Quenched free energy of a disordered gas of trimers on a chain

Rods cover three consecutive sites of an infinite chain without overlapping. A step adds a site, with weight u if a rod starts there or v if it is empty. Steps are independently of type A with (u, v) = (3, 1) or B with (u, v) = (1, 3), with probabilities 2/3 and 1/3. Bound γ = lim ⟨ln Z⟩/N = −βf per step.

Bounds are rounded outwards (lower ones down, upper ones up), and the gaps between them come from the printed numbers.

The state is how many further sites are already covered, 0, 1 or 2. From the old state (row) to the new (column), the transfer matrices are A = [1 0 3; 1 0 0; 0 1 0] and B = [3 0 1; 1 0 0; 0 1 0].

By Jensen, averaging Z itself bounds γ from above: (2/3)A + (1/3)B = [5 0 7; 3 0 0; 0 3 0]/3 has the characteristic polynomial 3λ³ − 5λ² − 7 and top eigenvalue 2.1646, so γ ≤ 0.7723. Multiplying each type's matrix by some c > 0 only adds ⟨ln c⟩ to γ, but can improve this annealed bound (Morita). Annealing shifts the types' frequencies to 0.556 and 0.444, and c = (3, 2) counters that. It gives [12 0 20; 8 0 0; 0 8 0]/3, with eigenvalue 5.5430, and subtracting (2/3) ln 3 + (1/3) ln 2 leaves γ ≤ 0.7491. Such weights on runs of 2, 3 and 4 steps give 0.74840, 0.74827 and 0.748109. From below, ln Z is convex in the entries' logarithms, so each entry may be replaced by its geometric mean: [1.4422 0 2.0801; 1 0 0; 0 1 0] has eigenvalue 1.9753, and γ ≥ 0.6807.

End the product of matrices with the column e = (4, 2, 1), which doesn't change γ. A step M after the k steps W multiplies Z by a weighted mean of the ratios of WMe's components to We's, whatever came earlier. So the mean logarithms of the least and greatest ratio bound γ.
k = 0: Ae = (7, 4, 2): 7/4 to 2; Be = (13, 4, 2): 2 to 13/4. So (2/3) ln(7/4) + (1/3) ln 2 ≤ γ ≤ (2/3) ln 2 + (1/3) ln(13/4), or 0.604 ≤ γ ≤ 0.855.
k = 1: AAe = (13, 7, 4): 7/4 to 2; ABe = (19, 13, 4): 2 to 13/4; BAe = (23, 7, 4): 7/4 to 2; BBe = (41, 13, 4): 2 to 13/4. So (2/3) ln(7/4) + (1/3) ln 2 ≤ γ ≤ (2/3) ln 2 + (1/3) ln(13/4), or 0.604 ≤ γ ≤ 0.855.
k = 2: AAAe = (25, 13, 7): 7/4 to 25/13; AABe = (31, 19, 13): 31/13 to 13/4; ABAe = (35, 23, 7): 7/4 to 35/19; ABBe = (53, 41, 13): 53/19 to 13/4; BAAe = (43, 13, 7): 7/4 to 43/23; BABe = (61, 19, 13): 61/23 to 13/4; BBAe = (73, 23, 7): 7/4 to 73/41; BBBe = (127, 41, 13): 127/41 to 13/4. So 0.691 ≤ γ ≤ 0.813.
k = 3: AAAAe = (46, 25, 13): 46/25 to 25/13; AAABe = (70, 31, 19): 31/13 to 14/5; AABAe = (56, 35, 23): 23/13 to 35/19; AABBe = (92, 53, 41): 53/19 to 41/13; ABAAe = (64, 43, 13): 64/35 to 43/23; ABABe = (100, 61, 19): 61/23 to 20/7; ABBAe = (94, 73, 23): 23/13 to 73/41; ABBBe = (166, 127, 41): 127/41 to 41/13; BAAAe = (82, 25, 13): 13/7 to 25/13; BAABe = (106, 31, 19): 31/13 to 19/7; BABAe = (112, 35, 23): 23/13 to 35/19; BABBe = (172, 53, 41): 53/19 to 41/13; BBAAe = (136, 43, 13): 13/7 to 43/23; BBABe = (196, 61, 19): 61/23 to 19/7; BBBAe = (226, 73, 23): 23/13 to 73/41; BBBBe = (394, 127, 41): 127/41 to 41/13. So 0.717 ≤ γ ≤ 0.775.

Gaps are relative to the plain annealed bound's excess over the last row's midpoint, 0.0242.
k | sequences | γ ≥ | γ ≤ | gap | time
3 | 16 | 0.717 | 0.775 | 240% | <0.01 s
4 | 32 | 0.722 | 0.768 | 190% | <0.01 s
5 | 64 | 0.739 | 0.758 | 79% | <0.01 s
6 | 128 | 0.741 | 0.755 | 58% | <0.01 s
7 | 256 | 0.7442 | 0.7511 | 29% | <0.01 s
8 | 512 | 0.7463 | 0.7499 | 15% | <0.01 s
10 | 2,048 | 0.7475 | 0.7486 | 4.5% | 0.01 s
12 | 8,192 | 0.74790 | 0.74829 | 1.6% | 0.05 s
14 | 32,768 | 0.74800 | 0.74814 | 0.58% | 0.2 s
16 | 131,072 | 0.748058 | 0.748101 | 0.18% | 0.8 s
18 | 524,288 | 0.748071 | 0.748085 | 0.058% | 3 s

The periodic chain ABA = [6 1 9; 3 1 9; 1 0 3] grows at 0.7066 per step, below γ. Long pure stretches, with eigenvalues 1.8637 and 3.1038, give 0.7926, above γ.